Stark shift of benzyl chloride at 1 kV/cm

Treat benzyl chloride (SMILES ClCc1ccccc1), with the dihedral Cl–C–C–C near 90°, as a rigid rotor with principal axes a, b and c, ignoring nuclear spin and any torsion or inversion (whose tunnelling can average away a component of a real dipole). Its calculated dipole (B3LYP/def2-SVPD) is 1.81 D along the a axis and 1.3 D along the c axis. With no angular momentum about the field, a state is a function of the field's direction n = (x, y, z) in the frame (a, b, c). In GHz, with its rounded rotational constants, a coupling of 0.5034 per D·kV/cm and L = −i n×∇ on the unit sphere,

H = 4.15 L_x² + 0.979 L_y² + 0.878 L_z² − 0.911x − 0.654z.

Bound its lowest eigenvalue E, and how well 1 kV/cm orients the dipole. All claims are about this model, not about experiment.

Bounds, including derived ones and any figure marked "at least", are rounded outwards (lower ones down, upper ones up), and the field term's minimum is rounded down. Gaps and percentages come from the printed bounds.

The field term alone gives E ≥ −1.12145. To use the kinetic energy, take Barta's bound E ≥ min Hψ/ψ with ψ = exp(k·n). The linear part of this local energy is (1.857k_x − 0.911)x + (5.129k_z − 0.654)z, when k_y = 0, and the rest is −4.15(n×k)_x² − 0.979(n×k)_y² − 0.878(n×k)_z². Cancelling the linear part, with k ≈ (0.491, 0, 0.128), proves E ≥ −0.279. The better choice k = (0.41, 0, 0.12) has

Hψ/ψ ≈ −0.14963x − 0.03852z − 0.0141x² + 0.09633xz − 0.20735y² − 0.16457z².

Add 0.2074(x² + y² + z² − 1), which is zero, and complete the squares:

0.1933(x + 0.2492z − 0.387)² + 4.82×10⁻⁵ y² + 0.03083(z − 0.02004)² − 0.23637.

Done in exact fractions, this gives E ≥ −0.2364.

From above, k = (0.46, 0, 0.124) has |⟨n⟩| = coth 2|k| − 1/(2|k|) = 0.2999132, with |k| = 0.4764200, and energy (0.2999132/0.4764200)(0.9285·0.46² + 2.5645·0.124² − 0.911·0.46 − 0.654·0.124). Hence E ≤ −0.16635.

For a convergent ladder, keep the spherical harmonics up to J, and within the rest replace the field term by its minimum, about −1.12145. That lowers H and leaves only shell J + 1 coupled; higher shells lie above 0.878(J + 2)(J + 3) − 1.12145. At J = 0 the coupled levels solve E = −0.911²/[3(0.736 − E)] − 0.654²/[3(4.008 − E)], the rest of shell 1 lies at 3.907, and the bound is the least of all these.

J | lower | Ritz (upper) | gap/|E| | time
0 | −0.31 | 0 | 186% | 8 ms
1 | −0.1678 | −0.1638 | 2.4% | 5 ms
2 | −0.167049 | −0.167036 | 0.0078% | 6 ms
3 | −0.16704748 | −0.16704745 | 1.8×10⁻⁵% | 6 ms

So the exponentials miss E by 42% from below and 0.42% from above, and the ladder passes them at J = 1 and J = 2. Second-order perturbation theory, −(0.911²/1.857 + 0.654²/5.129)/3 = −0.17677, is too low by at least 0.0097. Harmonic libration about the field, with quanta 1.482 and 2.113, gives half their sum less 1.12145, or 0.6761, too high by at least 0.84. Taken alone, the dipole along a gives [−0.14120, −0.14119] and the dipole along c gives [−0.027700, −0.027699]; their sum is too low by at least 0.0018.

E is concave in the field, and its slope against the relative field is −√(0.911² + 0.654²)⟨cos⟩, for the angle between dipole and field. At 0.99 and 1.01 kV/cm it is at least −0.163891 and −0.17023, against at most −0.167047 midway. So (−0.163891 + 0.167047)/0.01 ≤ √(0.911² + 0.654²)⟨cos⟩ ≤ (−0.167047 + 0.17023)/0.01, and for benzyl chloride ⟨cos⟩ lies in [0.2814, 0.2839]. The last Ritz state has ⟨n⟩ = (0.291, 0, 0.079), uncertified, for a dipole along (0.812, 0, 0.583). The next eigenvalue of this H, 1.857 above E without a field, lies in [1.923799, 1.923800] by the last row's matrices, which is 2.09084 to 2.09085 above it.

Gaps and ratios use the printed bounds unless stated. Intermediate decimals and uncertified values are each rounded from full precision, but the libration estimate uses the printed ones. The comparisons with E use the table's best bounds, which are tighter than the worked exponentials'.